Weighted clusters for the mixed-spin (3/2, 1/2) Heisenberg model on the two-sublattice square-octagon lattice, J = (1, 1)

Spins 3/2 (A sites) and 1/2 (B sites) sit on the infinite square-octagon lattice (4.8²). Its 2D cell has eight sites (A1 to A4, B1 to B4), and B3(0,−1) is B3 shifted by (0,−1) cells. Each cell's twelve bonds form two symmetry classes:
class 1, J₁ = 1: A1–B3, A1–B4, A2–B1, A2–B2, A3–B1, A3–B2, A4–B3, A4–B4 (making squares)
class 2, J₂ = 1: A1–B1, A2–B3(0,−1), A3–B4(−1,0), A4–B2(1,1) (making dimers)
H = Σ J Sᵢ·Sⱼ counts each bond once, with ħ = 1. Bound the ground-state energy per site, e.

Bounds are rounded outwards (lower ones down, upper ones up), and a tiny safety margin can shift even round values. Gaps and percentages come from the printed numbers.

Let c₁, c₂ be the means of ⟨S·S⟩ over each class. Then e = c₁ + 0.5 c₂. Adding angular momenta shows 2c₁ + c₂ ≥ −11/4 on a three-arm star (B1, A1, A2, A3). Multiplying by 0.5 gives e ≥ −1.3750.

Any state bounds e from above. These repeat a unit along the given cell vectors, perhaps with commuting or disjoint gates on top, so that interval arithmetic can evaluate them on the infinite lattice.
optimized unit | repeated by | e ≤
eight unentangled spins | (1,0) (0,1) | −1.125 + 10⁻⁶
eight spins with 12 commuting gates exp(−iθSᶻSᶻ), one a bond, in local axes | (1,0) (0,1) | −1.3276
one 8-site cluster | (1,0) (0,1) | −1.2944
one 8-site cluster joined by three 2-site gates | (1,0) (0,1) | −1.3473

For Anderson's cluster bound, spread one cell's total couplings, 8 for c₁ and 4 for c₂, over the matching terms in a cluster, to make an operator W. Averaged over its symmetry copies, ⟨W⟩ = 8e in the ground state, so e ≥ λ/8 for its lowest eigenvalue λ. The weights can be tuned, and other terms added with weights that cancel over equivalent places, since neither changes that average. These are six of 43 clusters tried with tuned weights, each the best trade-off of bound and simplicity in its size range, except V, picked as a weaker contrast:
I, a class-1 bond with two of its four neighbours: A1, B3, B4, A2(0,1)
II, A1 with one of its three neighbours and two further sites: A1, B1, A2, A3
III, a class-1 square with two of its four neighbours: A1, B3, A4, B4, A2(0,1), A3(1,0)
IV, a class-1 square with its four neighbours: A1, B3, A4, B4, A2(0,1), A3(1,0), B1, B2(1,1)
V, an octagon: A1, B1, A2, B3(0,−1), A4(0,−1), B2(1,0), A3(1,0), B4
VI, A1 with its three neighbours and six further sites: A1, B1, B3, B4, A4, B2(1,1), A2, A3, A2(0,1), A3(1,0)

The table has certified lower bounds on e, with the number of free weights in brackets. The gap is from a row's best bound to the best trial state's energy, relative to that energy's magnitude, 1.3473.
cluster | sites | bonds by class | equal weights | tuned weights | added pair terms | added four-site terms | gap | seconds
I | 4 | 2+1 | −1.5985 | −1.5396 (1) | none free | none free | 14% | <0.1
II | 4 | 2+1 | −1.3751 | none free | none free | none free | 2.1% | <0.1
III | 6 | 4+2 | −1.3699 | none free | none free | none free | 1.7% | 0.1
IV | 8 | 4+4 | −1.4257 | −1.3694 (1) | none free | none free | 1.6% | 0.3
V | 8 | 4+4 | −1.5260 | none free | none free | none free | 13% | <0.1
VI | 10 | 6+4 | −1.3925 | −1.3636 (4) | −1.3583 (13) | not run | 0.82% | 23
On VI, tuned weights close 64% of the gap from −1.3925 and added pair terms 12%. The 6 sites of III beat the 8 of V by 0.1561.

Number the sites of III from 1 to 6. Equal weights put 2 for c₁ on 1–2, 1–4, 2–3, 3–4; 2 for c₂ on 2–5, 4–6. For total Sᶻ = 3, 4, 5, 6, 7, W's lowest levels are −10.9591, −10.9591, −10.9591, −1.6904, 9.0000, and no other sector goes below the least of them. Interval Cholesky factorization proves W ≥ −10.9591, so e ≥ −1.3699.

The best lower bound is the table's entry for VI with added pair terms, whose certificate isn't printed. So −1.3583 ≤ e ≤ −1.3473, which is 0.2223 to 0.2333 below the unentangled state's −1.125. Quantum Monte Carlo on 800 sites at temperature 1/20 gives an uncertified −1.3483 ± 0.0002, 91% of the way from the lower bound to the upper.
uncertified mean | optimum of cluster VI | best trial state | difference × coefficient in e
c₁ | −0.9100 | −0.9054 | 0.0046
c₂ | −0.8964 | −0.8839 | 0.0063
The last column adds up to 0.0109, which differs from cluster VI's gap of 0.0110 owing to rounding.

Retuning cluster IV, without added terms, at other values of J₂ gives these bounds, beside its uncertified means:
J₂ | e ≥ | c₁ | c₂
0.25 | −1.0716 | −0.99 | −0.64
0.5 | −1.1591 | −0.97 | −0.76
0.75 | −1.2594 | −0.94 | −0.85
1.25 | −1.4864 | −0.89 | −0.96
1.5 | −1.6090 | −0.86 | −1.00
2 | −1.8675 | −0.80 | −1.06
Used as a trial state at another J₂, the original ground state has energy e + (0.5 c₂)(J₂ − 1), which can't be below that row's bound. Since e ≤ −1.3473, J₂ = 2 gives c₂ ≥ (−1.8675 + 1.3473)/0.5 ≥ −1.041 and J₂ = 0.5 gives c₂ ≤ (−1.1591 + 1.3473)/(−0.25) ≤ −0.752.